Boundary terms in a cluster bound for the t–J model on the kagome bilayer at n = 2/3

Spin-½ electrons move on an infinite two-dimensional lattice with sites A, B, C, D, E and F in each cell, and the operators c are projected so that no site is doubly occupied. Each cell's bonds, with the far end's cell offset in brackets, are of two types:
  α: A–B, A–C, B–C, D–E, D–F, E–F, B–A(1,0), E–D(1,0), C–A(0,1), F–D(0,1), B–C(1,−1), E–F(1,−1), with t = 1, J = 0.4
  β (between the layers): A–D, B–E, C–F, with t = 1.5, J = 0.9
Each site has five bonds.

  H = Σ_bonds [−t T_ij + J(S_i·S_j − (1/4) n_i n_j)],

with T_ij = Σ_σ (c†_iσ c_jσ + h.c.), n_i = n_i↑ + n_i↓ and S_i the spin at i. There are n = 2/3 electrons per site, or 4 per cell, and e is the ground-state energy per site.

Take the cluster A01 B01 C01 E01 F01 A02 C10 A11, with sites numbered 1 to 8 in that order. Sites are named by position, so B10 is site B of cell (1,0). Which equalities between the means of equivalent operators raise its lower bound on e most, once the weights of H's own terms are optimized?

Bounds are rounded outwards (lower ones down, upper ones up). Gaps and percentages come from the printed numbers.

Averaging a ground state over the lattice's symmetries keeps its energy and gives equivalent terms equal means. All sites are equivalent. So if a cluster operator h has the same total coefficient, for each type of term, as one cell of H − μ Σ n_i, then 6e − 4μ = ⟨h⟩, which is at least the lowest level λ of h over all sectors of particle number and Sᶻ. Each bound has its own best μ, and a cluster's means refer to a mixture of the lowest states of h with the right density. The cluster has the bonds α 12 13 23 27 28 36 45 78, β 24 35. Equal weights give
  h = −1.5(T_12 + T_13 + T_23 + T_27 + T_28 + T_36 + T_45 + T_78) − 2.25(T_24 + T_35) + 0.6(S_1·S_2 + S_1·S_3 + S_2·S_3 + S_2·S_7 + S_2·S_8 + S_3·S_6 + S_4·S_5 + S_7·S_8) − 0.15(n_1 n_2 + n_1 n_3 + n_2 n_3 + n_2 n_7 + n_2 n_8 + n_3 n_6 + n_4 n_5 + n_7 n_8) + 1.35(S_2·S_4 + S_3·S_5) − 0.3375(n_2 n_4 + n_3 n_5) − μ[0.75(n_1 + n_2 + n_3 + n_4 + n_5 + n_6 + n_7 + n_8)],
and e ≥ −1.6166 at μ ≈ 0.98. The largest sector has 560 states. Some of the means that should agree are (uncertified)
  T_12 0.347, T_13 0.495, T_23 0.306, T_27 0.530, T_28 0.530, T_36 0.563, T_45 0.501, T_78 0.614;
  S_1·S_2 −0.058, S_1·S_3 −0.128, S_2·S_3 −0.039, S_2·S_7 −0.149, S_2·S_8 −0.149, S_3·S_6 −0.137, S_4·S_5 −0.178, S_7·S_8 −0.265;
  n_1 n_2 0.416, n_1 n_3 0.376, n_2 n_3 0.331, n_2 n_7 0.338, n_2 n_8 0.338, n_3 n_6 0.362, n_4 n_5 0.393, n_7 n_8 0.353;
  T_24 0.495, T_35 0.547;
  S_2·S_4 −0.065, S_3·S_5 −0.086;
  n_2 n_4 0.344, n_3 n_5 0.322;
  n_1 0.740, n_2 0.600, n_3 0.582, n_4 0.668, n_5 0.673, n_6 0.750, n_7 0.660, n_8 0.660.
The optimized weights, at μ = 1.16, round to
  h = −2.37 T_12 − 1.04 T_13 − 2.94 T_23 − 4.13(T_27 + T_28)/2 − 0.45 T_36 − 0.7 T_45 − 0.37 T_78 − 3.22 T_24 − 1.28 T_35 + 1.27 S_1·S_2 − 0.21 S_1·S_3 + 1.44 S_2·S_3 + 2.49(S_2·S_7 + S_2·S_8)/2 − 0.04 S_3·S_6 + 0.2 S_4·S_5 − 0.35 S_7·S_8 + 2.09 S_2·S_4 + 0.61 S_3·S_5 − 0.18 n_1 n_2 − 0.42 n_1 n_3 − 0.08 n_2 n_3 + 0.08(n_2 n_7 + n_2 n_8)/2 − 0.35 n_3 n_6 − 0.19 n_4 n_5 − 0.06 n_7 n_8 − 0.15 n_2 n_4 − 0.525 n_3 n_5 − 0.41 n_1 − 3.52 n_2 − 0.94 n_3 − 0.83 n_4 − 0.01 n_5 + 0.12 n_6 − 1.37(n_7 + n_8)/2.
With 0, 1, 2, … electrons the lowest levels are about 0.00, −8.34, −12.02, −13.02, −13.47, −13.587, −13.586, −13.33, −11.93. The proved minimum gives e ≥ [−13.5870 + 1.16 × 4]/6 ≥ −1.4912. A separate certificate, not shown, has less rounded coefficients, and its own minimum over all particle numbers gives −1.4911.

Upper bounds come from trial states. Uncorrelated sites, filled at random, have energy −5/36. A Fermi sea with one fixed spin direction on each site (a net spin of 0.33 per site) gives e ≤ −0.9290. Separate strips holding 37/45 of the bonds, in matrix-product states of bond dimension 120, give e ≤ −1.1274. A gap is the distance from a lower bound to −1.1274, relative to the energy −5/36 + 1.1274 ≈ 0.9885 gained over the uncorrelated sites.

If operators O₁ and O₂ are equivalent in the lattice, a multiple of O₁ − O₂ may be added to h, and the best one forces ⟨O₁⟩ = ⟨O₂⟩. We write S_ij = ½ c†_i σ c_j + h.c. (σ being the Pauli matrices). For the five types of operator whose means disagree most, among simple ones on up to three orbitals, imposing just the most violated relation gives
  T_34 − T_15, with mean 0.474: e ≥ −1.4704;
  T_16 − T_37, with mean 0.418: e ≥ −1.4864;
  n_7 T_34 − n_6 T_15, with mean 0.412: e ≥ −1.4717;
  n_2 T_34 − n_3 T_15, with mean 0.382: e ≥ −1.4716;
  n_1 T_34 − n_2 T_15, with mean 0.346: e ≥ −1.4712.
Each step below makes such trials and keeps the best, reoptimizing all coefficients. An arrow is a translation, and ~ another symmetry.
step | O₁ | O₂ | their sites | ⟨O₁⟩, ⟨O₂⟩ before | both after | lower bound | its rise as a share of the starting gap
1 | T_34 | T_15 | C01 E01 ~ A01 F01 | 0.279, −0.195 | 0.076 | −1.4704 | 5.7%
2 | n_2 T_56 | n_7 T_14 | B01 F01 A02 ~ C10 A01 E01 | 0.132, −0.047 | 0.024 | −1.4677 | 0.7%
3 | n_1 T_48 | n_6 T_15 | A01 E01 A11 ~ A02 A01 F01 | 0.134, −0.015 | 0.035 | −1.4664 | 0.4%
4 | n_2 T_47 | n_2 T_14 | B01 E01 C10 ~ B01 A01 E01 | 0.115, −0.009 | 0.032 | −1.4651 | 0.4%
5 | n_3 T_15 | n_4 T_25 | C01 A01 F01 ~ E01 B01 F01 | 0.046, −0.026 | 0.009 | −1.4638 | 0.4%
6 | n_2 T_17 | n_3 T_26 | B01 A01 C10 ~ C01 B01 A02 | −0.006, −0.074 | −0.060 | −1.4633 | 0.1%
7 | n_5 T_14 | n_7 T_48 | F01 A01 E01 ~ C10 E01 A11 | 0.089, 0.009 | 0.060 | −1.4627 | 0.2%
8 | S_4·S_25 | S_3·S_56 | E01 B01 F01 ~ C01 F01 A02 | −0.084, −0.135 | −0.094 | −1.4606 | 0.6%
9 | S_2·S_37 | S_3·S_16 | B01 C01 C10 ~ C01 A01 A02 | −0.113, −0.171 | −0.124 | −1.4580 | 0.7%
10 | n_2 T_48 | n_3 T_56 | B01 E01 A11 ~ C01 F01 A02 | 0.055, −0.010 | 0.025 | −1.4569 | 0.3%
11 | n_7 T_25 | n_5 T_47 | C10 B01 F01 ~ F01 E01 C10 | 0.141, 0.070 | 0.133 | −1.4558 | 0.3%
12 | S_4·S_58 | S_3·S_46 | E01 F01 A11 ~ C01 E01 A02 | 0.009, −0.056 | −0.047 | −1.4550 | 0.2%
13 | S_5·S_34 | S_3·S_15 | F01 C01 E01 ~ C01 A01 F01 | −0.078, −0.131 | −0.110 | −1.4519 | 0.9%
14 | S_5·S_46 | S_3·S_46 | F01 E01 A02 ~ C01 E01 A02 | 0.007, −0.042 | −0.032 | −1.4513 | 0.2%
15 | S_4·S_36 | S_8·S_45 | E01 C01 A02 ~ A11 E01 F01 | 0.045, −0.005 | 0.026 | −1.4507 | 0.2%

At step 13 the largest mismatch, 0.062 between S_4·S_8 and S_4·S_7, would have gained 0.0003, against 0.0031 for the one kept.

Optimizing the weights of H's terms imposes 31 relations and gives −1.4911. Whole families add to that:
family | more relations | lower bound | share of that gap closed
+ T_ij | 11 | −1.4654 | 7.1%
+ S_i·S_j | 11 | −1.4733 | 4.9%
+ n_k n_i n_j | 32 | −1.4813 | 2.7%
+ n_i n_j | 11 | −1.4846 | 1.8%
+ the families on up to two orbitals together | 33 | −1.4597 | 8.6%
The single families' largest mismatches at the optimized weights are T_34 0.279 against T_15 −0.195; S_1·S_5 0.052 against S_3·S_4 −0.109; n_3 n_4 n_7 0.259 against n_1 n_5 n_6 0.219; n_2 n_5 0.439 against n_5 n_6 0.409.

Result: −1.4507 ≤ e ≤ −1.1274, a gap of 33%. The lower bound comes from step 15, by a separate certificate that is not shown. The best mean-field energy found, −0.9290, is too high by 0.1984 to 0.5217.